Exactly solvable pieces for the spin-1/2 Heisenberg model on a bond-depleted face-centred cubic lattice, J = (1/3, 1, 1/3)

Spins 1/2 sit on an infinite face-centred cubic lattice with 1/3 of its bonds removed. Its 3D cell has two sites (A1, A2), and A1(1,0,0) is A1 shifted by (1,0,0) cells. Each cell's eight bonds form three symmetry classes:
class 1, J₁ = 1/3: A1–A1(1,0,0), A2–A2(0,1,0) (making chains)
class 2, J₂ = 1: A1–A2(1,0,0), A1–A2(0,1,0), A1–A2(1,0,−1), A1–A2(0,1,−1) (making sheets)
class 3, J₃ = 1/3: A1–A2, A1–A2(1,1,−1) (making chains)
H = Σ J Sᵢ·Sⱼ counts each bond once, with ħ = 1. Bound the ground-state energy per site, e.

Decimal bounds are rounded outwards (lower ones down, upper ones up). Gaps and percentages come from the printed numbers.

Let cₖ be the mean of ⟨S·S⟩ over class k. The classes have 1, 2 and 1 bonds per site, so e = (1/3)c₁ + 2c₂ + (1/3)c₃. An operator inequality on a small piece, averaged over its symmetry copies, constrains c₁, c₂ and c₃ in any state. Minimizing e under such constraints gives a lower bound. A piece's sites are numbered as listed, and a sum of spins shares its letter with its quantum number.

Single bonds allow −3/4 ≤ c₁, c₂, c₃ ≤ 1/4, so e ≥ −2, with the optimum c = (−3/4, −3/4, −3/4).

Stars.
(a) On the four-arm star {A1, A2(1,0,0), A2(0,1,0), A2(1,0,−1), A2(0,1,−1)}, K = S₂+S₃+S₄+S₅ and T = S₁+K give S₁·K = (1/2)T(T+1) − (1/2)K(K+1) − 3/8, with minimum −3/2 at (K, T) = (2, 3/2) (next −1 at (1, 1/2), then 0 at (0, 1/2)). Its four bonds of class 2 give 4c₂ ≥ −3/2, which the last optimum's −3 violates.
(b) On the six-arm star {A1, A2, A2(1,0,0), A2(0,1,0), A2(1,0,−1), A2(0,1,−1), A2(1,1,−1)}, K = S₂+…+S₇ and T = S₁+K give S₁·K = (1/2)T(T+1) − (1/2)K(K+1) − 3/8, with minimum −2 at (K, T) = (3, 5/2) (next −3/2 at (2, 3/2), then −1 at (1, 1/2)). Its bonds 1–3, 1–4, 1–5, 1–6 (class 2) and 1–2, 1–7 (class 3) give 4c₂ + 2c₃ ≥ −2, which the last optimum's −9/2 violates.
(c) The six-arm star {A1, A1(1,0,0), A1(−1,0,0), A2(1,0,0), A2(0,1,0), A2(1,0,−1), A2(0,1,−1)} has the levels of (b). Its bonds 1–2, 1–3 (class 1) and 1–4, 1–5, 1–6, 1–7 (class 2) give 2c₁ + 4c₂ ≥ −2, which the last optimum's −9/2 violates.
By (a), (b) and (c), e = (1/6)(4c₂) + (1/6)(4c₂ + 2c₃) + (1/6)(2c₁ + 4c₂) ≥ −1/4 − 1/3 − 1/3 = −11/12, now at c = (−1/4, −3/8, −1/4).

Simplices.
(d) On the triangle {A1, A2, A2(0,1,0)}, T = S₁+S₂+S₃ gives S₁·S₂ + S₁·S₃ + S₂·S₃ = (1/2)T(T+1) − 9/8, with minimum −3/4 at T = 1/2 (next 3/4 at 3/2). Its bonds 2–3 (class 1), 1–3 (class 2) and 1–2 (class 3) give c₁ + c₂ + c₃ ≥ −3/4, which the last optimum's −7/8 violates.
By (a) and (d), e = (5/12)(4c₂) + (1/3)(c₁ + c₂ + c₃) ≥ −5/8 − 1/4 = −7/8, now at c = (−1/4, −3/8, −1/8).

Complete multipartite pieces gain nothing, as c = (−1/4, −3/8, −1/8) still satisfies all 3 inequalities kept for these pieces, which aren't listed here.

Pieces with weighted inner bonds.
(e) On the 7-site piece {A1, A2(1,0,0), A2(0,1,−1), A2, A2(0,1,0), A2(1,0,−1), A2(1,1,−1)}, K = S₄+S₅, L = S₆+S₇, M = S₂+S₃+K+L and T = S₁+M give 2S₁·M + S₆·S₇ + S₄·S₅ = T(T+1) − M(M+1) + (1/2)L(L+1) + (1/2)K(K+1) − 9/4, with minimum −7/2 at (K, L, M, T) = (0, 0, 1, 1/2), (0, 1, 2, 3/2) and (1, 1, 3, 5/2) (next −5/2 at (0, 1, 1, 1/2) and (1, 1, 2, 3/2)), up to swapping like groups of sites. Its bonds 4–5, 6–7 (class 1), 1–2, 1–3, 1–5, 1–6 (class 2) and 1–4, 1–7 (class 3), counted with their weights, give 2c₁ + 8c₂ + 4c₃ ≥ −7/2, which the last optimum's −4 violates.
(f) The 7-site piece {A1, A2(0,1,0), A2(1,0,−1), A1(1,0,0), A2(1,0,0), A1(−1,0,0), A2(0,1,−1)} has the levels of (e). Its bonds 1–4, 1–6 (class 1), 1–2, 1–3, 1–5, 1–7 (class 2) and 4–5, 6–7 (class 3), counted with their weights, give 4c₁ + 8c₂ + 2c₃ ≥ −7/2, which the last optimum's −17/4 violates.
By (a), (e) and (f), e = (5/18)(4c₂) + (1/18)(2c₁ + 8c₂ + 4c₃) + (1/18)(4c₁ + 8c₂ + 2c₃) ≥ −5/12 − 7/36 − 7/36 = −29/36, now at c = (−1/12, −3/8, −1/12).

Trial states give upper bounds.
Point the spins in a plane, with A1 at 0°, A2 at 95°, and turn them by 95°, 95° and 20° per cell along the three axes. Then c₁ = (1/4)cos 95°, c₂ = (1/4)cos 170° and c₃ = (1/4)cos 95°, so e ≤ −0.5069.
Put A2 down and A1 up in every cell. Then 0 of 2, 4 of 4 and 2 of 2 bonds are antiparallel, so c = (1/4, −1/4, −1/4) and e ≤ −1/2 = −0.5.
On each antiparallel bond of class 2, with i up and j down, now apply exp(−2iθ SˣᵢSʸⱼ), and write s = sin θ, u = cos θ. These gates commute, and a partner of spin S shortens a site's mean spin by u^(2S). Summing 2S over a site's partners gives m = 4. With g = uᵐ⁻¹, a gated bond's ⟨S·S⟩ is multiplied by gᵢgⱼ + s(gᵢ + gⱼ), and any other's by u^(2S) for each partner that its ends don't share:
  c₁ = (1/4)u⁸
  c₂ = −(1/4)u⁶ − (1/2)su³
  c₃ = −(1/4)u⁸
At s = 0.27, c ≈ (0.1847, −0.3197, −0.1847) and e ≤ −0.6394.
Or isolate the square {A1, A1(0,0,1), A2(1,0,0), A2(0,1,0)}, repeated by (1,0,0), (0,1,1) and (0,1,−1). Rotation-averaged ground states make all other bonds vanish. On {A1, A1(0,0,1), A2(1,0,0), A2(0,1,0)}, K = S₁+S₂, L = S₃+S₄ and T = K+L give K·L = (1/2)T(T+1) − (1/2)L(L+1) − (1/2)K(K+1), with minimum −2 at (K, L, T) = (1, 1, 0). So e ≤ (−2)/4 = −1/2 = −0.5.

Each row keeps the pieces above it, except in the last column. Gaps run from the exact fractions above to the −0.6394 of the gated state, relative to its magnitude.
pieces added | inequalities kept for these pieces (the strongest for each left side) | e ≥ | gap | e ≥ from these and single bonds
single bonds | 6 | −2.0000 | 213% | −2.0000
stars | 18 | −0.9167 | 43% | −0.9167
simplices | 1 | −0.8750 | 37% | −1.5000
complete multipartite pieces | 3 | −0.8750 | 37% | −1.3334
pieces with weighted inner bonds | 67 | −0.8056 | 26% | −0.9299
The last column also rests on:
  2c₁ + 2c₂ ≥ −2, from equal weights on the square {A1, A2, A1(−1,0,0), A2(0,1,0)} (opposite corners first)
  2c₂ + 2c₃ ≥ −2, from equal weights on the square {A1, A1(1,0,0), A2(1,0,0), A2(1,1,−1)} (opposite corners first)
  4c₂ ≥ −2, from equal weights on the square {A1, A1(0,0,1), A2(1,0,0), A2(0,1,0)} (opposite corners first)
  −2c₁ + c₂ − 2c₃ ≥ −3/4, from weights 1 (2–3) and −2 (1–2, 1–3) on the triangle {A1, A2, A1(−1,0,0)}
  for simplices, e = (5/3)c₂ + (1/3)(c₁ + c₂ + c₃) ≥ −5/4 − 1/4 = −3/2
  for complete multipartite pieces, e = (1/6)(2c₁ + 2c₂) + (1/6)(2c₂ + 2c₃) + (1/3)(4c₂) ≥ −1/3 − 1/3 − 2/3 = −4/3
  for pieces with weighted inner bonds, e = (10/57)(−2c₁ + c₂ − 2c₃) + (13/114)(2c₁ + 8c₂ + 4c₃) + (13/114)(4c₁ + 8c₂ + 2c₃) ≥ −5/38 − 91/228 − 91/228 = −53/57
Of the inequalities kept in all rows together, 79 aren't printed above, as no bound in the table needs them.

So −0.8056 ≤ e ≤ −0.6394. The gated state leaves slack 0.2212 in (a), 0.5730 in (e) and 1.3118 in (f). Multiplied by 5/18, 1/18 and 1/18, that is 37%, 19% and 44% of the gap of 0.1662. With e ≤ −0.6394, single bonds and the lettered inequalities force c₁ ≥ −0.416; −0.375 ≤ c₂ ≤ −0.233; c₃ ≥ −0.416.

Varying J₁ alone also uses:
  4c₁ + 2c₂ + c₃ ≥ −9/4, from weights 2 (1–2, 1–3, 1–4) and 1 (3–4) on the tailed triangle {A1, A1(−1,0,0), A1(1,0,0), A2(1,0,0)}
The bound is then a broken line:
J₁ | optimal c | e ≥
0 to 1/6 | (1/4, −3/8, −1/4) | −5/6 + (1/4)J₁
1/6 to 2/3 | (−1/12, −3/8, −1/12) | −7/9 − (1/12)J₁
2/3 to 1 | (−1/4, −3/8, 1/4) | −2/3 − (1/4)J₁
1 to 2 | (−1/2, −1/4, 1/4) | −5/12 − (1/2)J₁